The magnetization curve of the spin-(3/2, ½) Heisenberg ladder with unequal diagonals

Each cell n ∈ ℤ has spins aₙ and bₙ of lengths 3/2 and ½ (ħ = 1), and

H = H₀ − h Sᶻ_total, with H₀ = Σₙ [aₙ·aₙ₊₁ + bₙ·bₙ₊₁ + 1.5 aₙ·bₙ + 2 aₙ·bₙ₊₁ − bₙ·aₙ₊₁].

Bound M, the ground state's Sᶻ per cell, for h ≥ 0.

Bounds on energies, M and h are rounded outwards (lower ones down, upper ones up). Widths come from the printed bounds.

Let e(h) be the ground-state energy per cell. At h = 4.5, the translates of

K = 0.8 a₁·a₂ + 0.2 a₂·a₃ + b₁·b₂ + 0.4 a₁·b₁ + 1.1 a₂·b₂ + 2 a₁·b₂ + 0.2 b₁·a₂ − 1.2 b₂·a₃ − 2.2 aᶻ₁ − 1.9 aᶻ₂ − 0.4 aᶻ₃ − 0.8 bᶻ₁ − 3.7 bᶻ₂

add up to H. The lowest sectors of K begin at −6.523 for total Sᶻ = ½ (46 states), −6.796 for 3/2 (38), −6.972 for 5/2 (25) and −7.0232 for 7/2 (13). So e(4.5) ≥ −7.024.

Below, L ≤ e comes in the same way from clusters of up to seven spins, with the best added operator that cancels between translates. These are separate certificates, which are not printed, and L(4.5) = −6.643 improves on the bound from K. A matrix-product state with ⟨H₀⟩ ≤ ε and magnetization m (both rounded safely) gives e ≤ U = ε − hm, rounded up. Reversing all spins shows that M ≥ 0 for h > 0. A ground state at h is a trial state at h′, so (h′ − h)M ≤ U(h) − L(h′), and the best h′ on each side gives the last column. A cluster certificate proves M = 2 for h > 7.948.

h | ε | m | U | L | proved M
0 | −4.377 | 0 | −4.377 | −4.577 | within ±0.27
0.75 | −4.3142 | 0.1152 | −4.4006 | −4.627 | 0 to 0.44
1.5 | −4.1067 | 0.3096 | −4.5711 | −4.782 | 0 to 0.58
2.25 | −3.8326 | 0.455 | −4.8563 | −5.048 | 0.15 to 0.74
3 | −3.323 | 0.6666 | −5.3228 | −5.437 | 0.36 to 0.86
3.75 | −2.9127 | 0.7785 | −5.832 | −5.964 | 0.52 to 1.09
4.5 | −2.0184 | 1 | −6.5184 | −6.643 | 0.73 to 1.26
5.25 | −1.0348 | 1.2013 | −7.3416 | −7.46 | 0.93 to 1.44
6 | 0.0171 | 1.3885 | −8.3139 | −8.419 | 1.13 to 1.60
6.75 | 1.2476 | 1.5815 | −9.4275 | −9.507 | 1.34 to 1.78
7.5 | 2.6663 | 1.7804 | −10.6867 | −10.757 | 1.57 to 1.92
8.25 | 4.375 | 2 | −12.125 | −12.125 | 2

The trial magnetization rises at every step of this grid until it saturates.

At h = 3.75, the rows 3 and 4.5 give (−5.437 + 5.832)/0.75 ≤ M ≤ (−5.832 + 6.643)/0.75. That interval depends on the cluster (a run of sites in the order a₁, b₁, a₂, …) as follows. The row a₁…a₃ beats the −7.024 of K on the same cluster, because K has only simple weights and no other added operator.

best of up to three clusters of each length, by the sum of both L | L(3) | L(4.5) | M(3.75) | width, as a part of saturation | time
a₁…b₂ | −5.938 | −7.11 | 0 to 1.71 | 86% | 0.2 s
a₁…a₃ | −5.665 | −6.849 | 0.22 to 1.36 | 57% | 0.4 s
a₁…b₃ | −5.511 | −6.714 | 0.42 to 1.18 | 38% | 1 s
first table (up to 7 spins) | −5.437 | −6.643 | 0.52 to 1.09 | 29% | 7 s

The rounded table can't prove an exactly flat plateau, but it limits how wide one can be. A state of magnetization M has ⟨H₀⟩ ≥ L + hM for every row of the first table. To be a ground state it must lie at or below every trial energy, which is possible only between the fields listed here for chosen values of M.

M | ⟨H₀⟩ ≥ | lowest h | highest h
0 | −4.577 | 0 | (−4.1067 + 4.577)/0.3096 ≤ 1.52
1 | −2.143 | (−2.143 + 3.323)/(1 − 0.6666) ≥ 3.53 | (−1.0348 + 2.143)/(1.2013 − 1) ≤ 5.51